One electron on the bare nuclei of thiirane

The 7 nuclei of C₂H₄S are fixed by this idealized Z-matrix, in bohr and degrees:
C1
C2 C1 2.85
S3 C2 3.25 C1 64
H4 C1 2.05 C2 118 S3 105
H5 C1 2.05 C2 118 S3 −105
H6 C2 2.05 C1 118 S3 105
H7 C2 2.05 C1 118 S3 −105
One nonrelativistic electron in ℝ³ has H = −½Δ − Σ Zᵢ/rᵢ in atomic units. We enclose the deepest levels of this ion, C₂H₄S³¹⁺.

Bounds are rounded outwards (lower ones down, upper ones up). Percentages come from the printed numbers.

Near a nucleus Z, the other 6 attract by Φ + U₁ + U₂ + …, where the multipole Uₗ has the angular mean square (Mₗrˡ)²/(2l+1), so M₁ is the field. Its 1s level should be near e = −Z²/2 − Φ. Distances are shown rounded, but all sums use them unrounded.
S3: Φ = 2×6/3.25 + 4×1/4.50 ≈ 4.581, so e ≈ −132.581. The fields, 0.57 from C2, 0.57 from C1, 0.049 from H6, 0.049 from H7 and 2 more, combine to M₁ = 1.17; M₂ = 0.272 and M₃ = 0.062.

Cutting space into disjoint balls and their exterior, with Neumann conditions, lowers every level. For a nucleus alone in a ball of radius d, the slopes of hydrogen's regular s and p solutions at Zd give floors, in units of Z²: S (d = 0.9) has its first two levels above −0.501×256 and −0.127×256; C (d = 0.7) has no level under −0.522×36; H (d = 0.6) has no level under −2.557. In S3's ball the others attract by at most Σ Z/(distance − 0.9) ≈ 2×6/2.35 + 4×1/3.60, which rounds up to 6.3. The exterior's potential is harmonic, so it is lowest on some ball's surface. For each ball, here are that attraction, the floors under its first two levels, and the floor under the potential on its surface.
ball | others | first | second | surface
C1, C2 | 11.2 | −30.0 | – | −19.8
S3 | 6.3 | −134.6 | −38.9 | −24.1
H4 (the worst H) | 10.7 | −13.3 | – | −12.4
So at most one level lies under ρ = −38.9, set by S3's second level, and the ground energy is at least −134.6, against −512 for the united atom. The balls tried give no ρ a full hartree above the 1s levels of C, so those aren't enclosed.

With that count, Temple's lower bound lies about σ²/(−38.9 − e) under the energy of a trial function with variance σ². A plain 1s has σ² ≈ M₁²/Z² + 9M₂²/2Z⁴ + 45M₃²/Z⁶. The factor 1 + Σ Uₗ(1/(lZ²) + r/((l+1)Z)), over l ≤ L, cancels those multipoles and gains about 9M₁²/4Z⁴ + 15M₂²/2Z⁶ + 525M₃²/8Z⁸.
S3: σ² ≈ 1.17²/256 + 0.272²/14564 + 0.062²/372827 ≈ 0.0054, and with every remainder bounded it is at most 0.0054, costing 0.0054/93.7 = 5.8×10⁻⁵. Polarizing gains 4.7×10⁻⁵ + 3.3×10⁻⁸ + 5.9×10⁻¹¹, and leaves σ² ≤ 5.5×10⁻⁶, 2.8×10⁻⁸, 1.6×10⁻⁸ for L = 1, 2, 3.

Temple's and Ritz's bounds take 80 ms of interval arithmetic. The table has the level's enclosure without polarization, its widths before rounding as L grows, and the best enclosure.
level | near | L=0 | widths at L=1, 2, 3 | best | width/Φ
1 | S3 | [−132.581204, −132.581146] | 6×10⁻⁸, 3×10⁻¹⁰, 2×10⁻¹⁰ | [−132.581193375, −132.581193374] | 2×10⁻⁸%

To more digits S3's e is in [−132.5811464, −132.5811463], so level 1 lies between 4.69×10⁻⁵ and 4.71×10⁻⁵ below it. The balls' −134.6 was 1.5% too low.